Where are the electrons of Tl⁶⁶⁺?

Tl⁶⁶⁺ (phosphorus-like thallium) has 15 electrons and a fixed nucleus, with H = Σᵢ(−½∇ᵢ² − 81/rᵢ) + W (continuum, nonrelativistic, atomic units), where W sums 1/rᵢⱼ over 105 pairs. Let n count the electrons within R of the nucleus. Bound ⟨n⟩ in an exact ground state, of energy E, for R = 0.025, 0.11 and 0.23 bohr.

Bounds are rounded outwards (lower ones down, upper ones up). The gap and percentages come from the printed numbers.

The Hartree–Fock determinant [Ne] 3s² 3p³ ⁴S° gives E ≤ −13850. So for any number t, a lower bound L on H + tn gives, in the ground state, t⟨n⟩ ≥ L − E ≥ L + 13850. Smearing the 15 electrons to Gaussians of width s lowers their repulsion, and their difference from a screening charge (charges q shaped like exp(−r²/a²)) has a positive Coulomb energy. Dropping that square gives Onsager's inequality W ≥ Σᵢu(rᵢ) − D, with u(r) = maxₛ[Σq erf(r/√(a² + s²))/r − 1/(√(2π)s)] and D = ΣΣqq′/√(π(a² + a′²)). That leaves independent electrons, whose lowest levels we add up. At t = 0, (q, a) = (1.9, 0.019), (6.5, 0.055), (6.5, 0.15) gives D ≤ 1124.68 (the unrounded sum of self-energies near 75.8, 306, 112 and cross terms near 239, 92.2, 298). At a few radii, with one term for each Gaussian and the smeared electron's self-energy last, adding the terms as rounded:

r | best s | u(r) | screened charge 81 − ru
0.01 | 0.013 | 88 + 128 + 49 − 31 = 234 | 78.7
0.02 | 0.015 | 72 + 124 + 48 − 27 = 217 | 76.7
0.05 | 0.025 | 37.1 + 98.6 + 46.5 − 16.0 = 166.2 | 72.7
0.1 | 0.045 | 18.9 + 62.0 + 41.2 − 8.9 = 113.2 | 69.7
0.2 | 0.089 | 9.5 + 32.3 + 29.1 − 4.5 = 66.4 | 67.7
0.5 | 0.25 | 3.78 + 12.93 + 12.80 − 1.60 = 27.91 | 67.0

Lower bounds on the filled levels of −½∇² − 81/r + u are 1s² −3061.54, 2s² −679.39, 2p⁶ −665.77, 3s² −281.11, 3p³ −275.77, so E ≥ −12866.01 − 1124.68 ≥ −13991. That gap, 141 or 1.0% of the upper bound's size, gets divided by t, so t can't be small, while a large t distorts the atom.

The term tn is a barrier of radius R for t > 0, which bounds the count from below, and a well for t < 0, which bounds it from above. The screening is refitted each time. The table has the best t tried from a round series, and, if that gives information, a smaller and a larger one (or two smaller ones for the well at R = 0.23, where the deepest tried was best).

R | t | L | count
0.025 | 500 | −13036 | ≥ 1.6
0.025 | 1000 | −12156 | ≥ 1.6
0.025 | 2000 | −10671 | ≥ 1.5
0.025 | −500 | −15022 | ≤ 2.4
0.025 | −1000 | −16138 | ≤ 2.3
0.025 | −2000 | −18729 | ≤ 2.5
0.11 | 150 | −12543 | ≥ 8.7
0.11 | 300 | −11182 | ≥ 8.8
0.11 | 700 | −8999 | ≥ 6.9
0.11 | −70 | −14703 | ≤ 12.2
0.11 | −150 | −15630 | ≤ 11.9
0.11 | −300 | −17494 | ≤ 12.2
0.23 | 70 | −13028 | ≥ 11.7
0.23 | 150 | −12023 | ≥ 12.1
0.23 | 300 | −10397 | ≥ 11.5
0.23 | −300 | −18383 | ≤ 15.2 (no information)
0.23 | −700 | −24362 | ≤ 15.1 (no information)
0.23 | −1500 | −36346 | ≤ 14.998

For the barrier of height 1000 and radius 0.025, (q, a) = (1.6, 0.02), (7.3, 0.062), (6, 0.15) gives D ≤ 1068.10 and, per electron, the lower bounds 1s² −2356.90, 2p⁶ −631.30, 2s² −624.93, 3s² −267.21, 3d³ −267.07, so H + tn ≥ −11087.09 − 1068.10 ≥ −12156. Hence ⟨n⟩ ≥ (−12156 + 13850)/1000 ≥ 1.6.

For the well of depth 1000 and radius 0.025, (q, a) = (2.2, 0.018), (6.4, 0.051), (6.4, 0.14) gives D ≤ 1260.91 and, per electron, the lower bounds 1s² −3836.99, 2p⁶ −720.06, 2s² −715.11, 3p⁵ −290.39, so H + tn ≥ −14876.51 − 1260.91 ≥ −16138. Hence ⟨n⟩ ≤ (−16138 + 13850)/(−1000) ≤ 2.3.

Taking the best rows, and that the count lies between 0 and 15:

R | subshells with ⟨r⟩ < R | determinant's count | certified count | enclosed charge 81 − ⟨n⟩
0.025 | 1s | 2.0 | 1.6 to 2.3 | 78.7 to 79.4
0.11 | 1s 2s 2p | 9.8 | 8.8 to 11.9 | 69.1 to 72.2
0.23 | 1s 2s 2p 3s 3p | 14.1 | 12.1 to 14.998 | 66.002 to 68.9

The intervals span 35%, 32% and 21% of the determinant's counts. On average at most 2.9 electrons lie beyond 0.23 bohr, and at least 0.002 do.